Quantum bond vibrations in a C₂₅H₁₅⁺ skeleton with six six-membered rings

In a Su–Schrieffer–Heeger model without Coulomb terms, 24 π electrons in all, each of spin ½, move on 25 carbon atoms, bonded along 1–2–3–4–5–6–7–8–3, 1–25–24–4, 5–12–13–14–15–16–17–18–19–10–11–12, 6–9–10, 11–16, 14–23–22–21–20–15. The one-electron matrix h has −t on each of the 30 bonds, and each t is the coordinate of its own untruncated oscillator, with the potential (t − 1)²/κ and the quantum ω. In units of an unstrained bond's hopping, κ = 0.6 and ω = 0.1. Enclose the ground energy E, counted from the free oscillators' zero-point energy.

Bounds are rounded outwards (lower ones down, upper ones up), and both terms of a bond's energy are rounded so as to lower it. The tables' gaps come from the printed numbers.

At t = 1, det(x + h) = x(x² − 2)(x²² − 28x²⁰ + 334x¹⁸ − 2233x¹⁶ + 9268x¹⁴ − 25004x¹² + 44635x¹⁰ − 52607x⁸ + 40028x⁶ − 18679x⁴ + 4799x² − 513). The occupied Hückel levels are −2.595, −2.317, −2.053, −1.791, −1.616, −1.414, −1.263, −1.183, −1.098, −0.867, −0.741, −0.601, which before rounding give −35.080. A Lewis structure that doubles 2–3, 4–5, 6–9, 7–8, 10–19, 11–16, 12–13, 14–23, 15–20, 17–18, 21–22, 24–25, at t = 1.6, gives E ≤ −12·2.6 = −31.2.

At any geometry the electrons' energy is at least −tr|X| − μ, with X = h − μ, and tr|X| ≤ tr(A + XA⁻¹X)/2 for every matrix A > 0. That is quadratic in the t's, so H lies above a set of softened harmonic oscillators. For μ = 0 and a diagonal A, each atom adds −A/2. A bond gains −ct², with c the mean of 1/A on its two atoms, and its ground energy is −c/(1 − κc) + (ω/2)(√(1 − κc) − 1).
A = 2.2, as in McClelland's bound, gives E ≥ −25·1.1 − 30(0.625 + 0.0074) = −46.472. Better, take A = 2 on the 15 atoms with two bonds and 2.4 on the ten atoms with three bonds:
nine bonds of type 2–2: c = 1/2, 1 − κc = 7/10, energy −0.7143 − 0.0082
twelve bonds of type 2–3: c = 11/24, 1 − κc = 29/40, energy −0.6322 − 0.0075
nine bonds of type 3–3: c = 5/12, 1 − κc = 3/4, energy −0.5556 − 0.0067
So E ≥ −(15·2 + 10·2.4)/2 − 9·0.7225 − 12·0.6397 − 9·0.5623 = −46.2396.

From above, relaxing the bonds to t = 1 + κp, with p the bond order, moves the levels to −3.45, −3.11, −2.79, −2.44, −2.21, −1.93, −1.71, −1.62, −1.46, −1.16, −1.06, −0.89, at an elastic cost of 6.288. From the unrounded levels, that determinant gives E ≤ −41.355, and mixing in states with one phonon and one electron–hole pair gives E ≤ −41.443 (60 ms). The unrounded levels' HOMO–LUMO gap goes from 0.601 to 0.886. The tables give upper minus lower bound relative to the upper bound's gain over Hückel, here 6.363. The choice A = |X|, with μ at the Fermi level, makes the inequality exact at one geometry. At the relaxed one its diagonal is 1.85, 1.80, 2.13, 2.12, 2.02, 2.15, 1.79, 1.80, 1.67, 2.16, 2.07, 2.12, 1.69, 2.16, 2.09, 2.11, 1.77, 1.88, 1.76, 1.82, 1.84, 1.86, 1.79, 1.80, 1.85. The first two rows are worked above, and each later bound is a separate certificate with a full matrix A.
A | E ≥ | gap
a number | −46.472 | 79%
by number of bonds | −46.2396 | 75%
|X| with every t ≈ 1.35 | −41.830 | 6.1%
|X| at the relaxed geometry | −41.735 | 4.6%
optimized (90 ms) | −41.720 | 4.4%

At the relaxed geometry the comparison potential touches the true one and is convex, so for classical nuclei that geometry is the global minimum (to 10⁻⁶ in energy). The optimized A leaves frequencies of 0.63 to 0.86 times ω. Against the determinant it loses 0.365, 2.3% of that in the potential's minimum and 97.7% in zero-point energy, while the phonon admixture gains 0.088. Uncertified:
bonds | Hückel p | relaxed t | mean t in the lower bound
1–2, 24–25 | 0.71 | 1.43 | 1.43
1–25, 21–22 | 0.62 | 1.36 | 1.36
2–3 | 0.58 | 1.35 | 1.34
3–4 | 0.53 | 1.33 | 1.32
3–8 | 0.51 | 1.29 | 1.29
4–5 | 0.50 | 1.29 | 1.29
4–24, 9–10 | 0.57 | 1.34 | 1.34
5–6 | 0.54 | 1.33 | 1.33
5–12 | 0.48 | 1.28 | 1.28
6–7 | 0.50 | 1.28 | 1.28
6–9, 16–17 | 0.59 | 1.36 | 1.36
7–8 | 0.77 | 1.48 | 1.47
10–11 | 0.51 | 1.31 | 1.30
10–19, 11–16 | 0.55 | 1.33 | 1.33
11–12 | 0.51 | 1.30 | 1.30
12–13 | 0.62 | 1.38 | 1.37
13–14 | 0.56 | 1.33 | 1.33
14–15 | 0.52 | 1.32 | 1.32
14–23 | 0.55 | 1.33 | 1.32
15–16 | 0.45 | 1.26 | 1.26
15–20 | 0.60 | 1.36 | 1.36
17–18 | 0.65 | 1.39 | 1.39
18–19 | 0.68 | 1.42 | 1.41
20–21 | 0.69 | 1.42 | 1.42
22–23 | 0.71 | 1.44 | 1.43

one change | range of relaxed t | E ≥, relaxed A | E ≥, optimized A | E ≤ | gap
ω = 0.03 | as above | −41.470 | −41.467 | −41.383 | 1.3%
ω = 0.3 | as above | −42.492 | −42.406 | −41.591 | 13%
ω = 0.5 | as above | −43.249 | −43.054 | −41.715 | 20%
ω = 1 | as above | −45.142 | −44.564 | −41.957 | 38%
κ = 0.1 | 1.04 to 1.08 | −36.197 | −36.196 | −36.143 | 5.0%
κ = 0.2 | 1.09 to 1.16 | −37.309 | −37.307 | −37.204 | 4.8%
κ = 0.3 | 1.13 to 1.24 | −38.419 | −38.414 | −38.265 | 4.7%
κ = 1.2 | 1.50 to 2.00 | −48.349 | −48.298 | −47.795 | 4.0%
κ = 1.5 | 1.61 to 2.27 | unstable | −51.586 | −50.974 | 3.9%